Ground-state energy of soft matter on a line with the contact repulsion max(0, 1 − r/1.2)^(3/2)

Identical classical particles lie on a line at mean density 1, with the pair energy v(r) = max(0, 1 − r/1.2)^(3/2). They may coincide. Bound e₀, the infimum of the energy per particle e over all periodic configurations, with any cell and any number of particles in it.

Bounds are rounded outwards (lower ones down, upper ones up) after allowing for numerical error, which can move even a round value. Unless stated otherwise, gaps come from the printed bounds, and shares of the gap are rounded so that they add up.

Poisson summation gives, for any smooth and rapidly falling radial h,
e = [ĥ(0) − h(0)]/2 + ½ Σ n (v − h)(r) + ½ Σ m ĥ(k),
where n is the mean number of partners at distance r, m ≥ 0 is the Bragg intensity at |k| > 0 (1 for each reciprocal vector of a lattice), and transforms use exp(−2πik·x). The first term is Cohn and Kumar's bound if h ≤ v and ĥ ≥ 0. Numerically v̂(0) = 0.9600, and v̂ stays above −10⁻⁵ up to k = 4.

The best trial crystal from a wider scan, and four of its rivals, with each pair on a site costing v(0) = 1. Both v and e use the unrounded r, and e covers all shells, with the tail bounded.
crystal | per site | first three r (n) on other sites | v(r) | e, at most
evenly spaced | 1 | 1 (2), 2 (2), 3 (2) | 0.0680, 0, 0 | 0.0680414
evenly spaced | 2 | 2 (4), 4 (4), 6 (4) | 0, 0, 0 | 0.501
evenly spaced | 3 | 3 (6), 6 (6), 9 (6) | 0, 0, 0 | 1.001
evenly spaced | 4 | 4 (8), 8 (8), 12 (8) | 0, 0, 0 | 1.51
evenly spaced | 5 | 5 (10), 10 (10), 15 (10) | 0, 0, 0 | 2.01
Here v is convex, so Jensen's inequality for the j-th neighbours, whose mean distance is j, already proves even spacing optimal. What follows shows how well the Fourier method recovers that.

A certificate of degree 3. With x = 0.8πr² and y = πk²/0.8, the transform takes x, x², x³ times e⁻ˣ to 0.5 − y, 0.75 − 3y + y², 1.875 − 11.25y + 7.5y² − y³ times 0.8^(−1/2) e⁻ʸ. So
h = (0.718 + 0.108x + 0.118x² − 0.0587x³) e⁻ˣ has
ĥ = 0.8^(−1/2) (0.7504375 + 0.198375y − 0.32225y² + 0.0587y³) e⁻ʸ.
Interval arithmetic proves h ≤ v and ĥ ≥ 0. It's nearly tight at r = 0.7 (v = 0.2690, h = 0.2686), r = 1.14 (v = 0.01118, h = 0.01084) and k = 0.92 (ĥ = 0.00021). With ĥ(0) = 0.83901 it gives e₀ ≥ 0.0605.

Higher degrees, verified in the same way, with the best of five widths. Gaps are relative to the upper bound. The shells (uncertified) are the first with a weight over 0.001 in the relaxed optimum, the cheapest n, m ≥ 0 that obey Poisson's formula to that degree. No configuration need have them.
degree | x/πr² | r (n) | k (m) | lower bound | gap | seconds (for that width)
3 | 0.8 | 0.696 (0.36), 1.137 (1.95) | 0.919 (1.61) | 0.06106 | 10% | 0.04
7 | 0.8 | 0.679 (0.34), 1.129 (1.92), 2.115 (1.81) | 0.912 (1.56), 1.705 (1.73) | 0.06243 | 8.2% | 0.06
15 | 1.5 | 0.615 (0.21), 0.874 (0.18), 1.128 (1.86) | 0.913 (1.59), 1.61 (0.52) | 0.06290 | 7.6% | 0.1
27 | 1 | 0.601 (0.19), 0.766 (0.087), 0.955 (0.14) | 0.912 (1.59), 1.57 (0.27) | 0.06300 | 7.4% | 0.1
41 | 1.5 | 0.596 (0.18), 0.729 (0.030), 0.828 (0.11) | 0.912 (1.59), 1.53 (0.16) | 0.06303 | 7.4% | 0.3
So 0.06303 ≤ e₀ ≤ 0.0680414.

The gap, from unrounded values, shell by shell in the best trial state:
shell | n or m | share of gap
r = 1 | 2 | 0.4%
r = 2 | 2 | under 0.1%
r = 3 | 2 | 3.9%
k = 1 | 2 | 66.2%
k = 2 | 2 | 3.8%
k = 3 | 2 | 15.6%
Farther shells supply 10.1%.

The last h also proves e₀ ≥ 0.43015ρ − 0.36712 at every density ρ.

The relaxed optimum ignores that particles are indivisible. Its shells, unrounded, give the count X in a random interval of length 1.3 the variance 0.154, but an integer with that mean has at least 0.21. Averaging (X − 1)(X − 2) ≥ 0 gives Yamada's condition Σ n γ(r) ≥ 0.6, where γ is the overlap of two such windows, which ends at r = 1.3. So h + λγ ≤ v adds 0.3λ to the bound. With λ ≈ 0.51 and a new h of degree 41, 0.0680161 ≤ e₀ ≤ 0.0680414, which closes 99% of the gap. The first shells move to r (n) = 1 (2), 1.996 (2), 3 (2), 4 (2).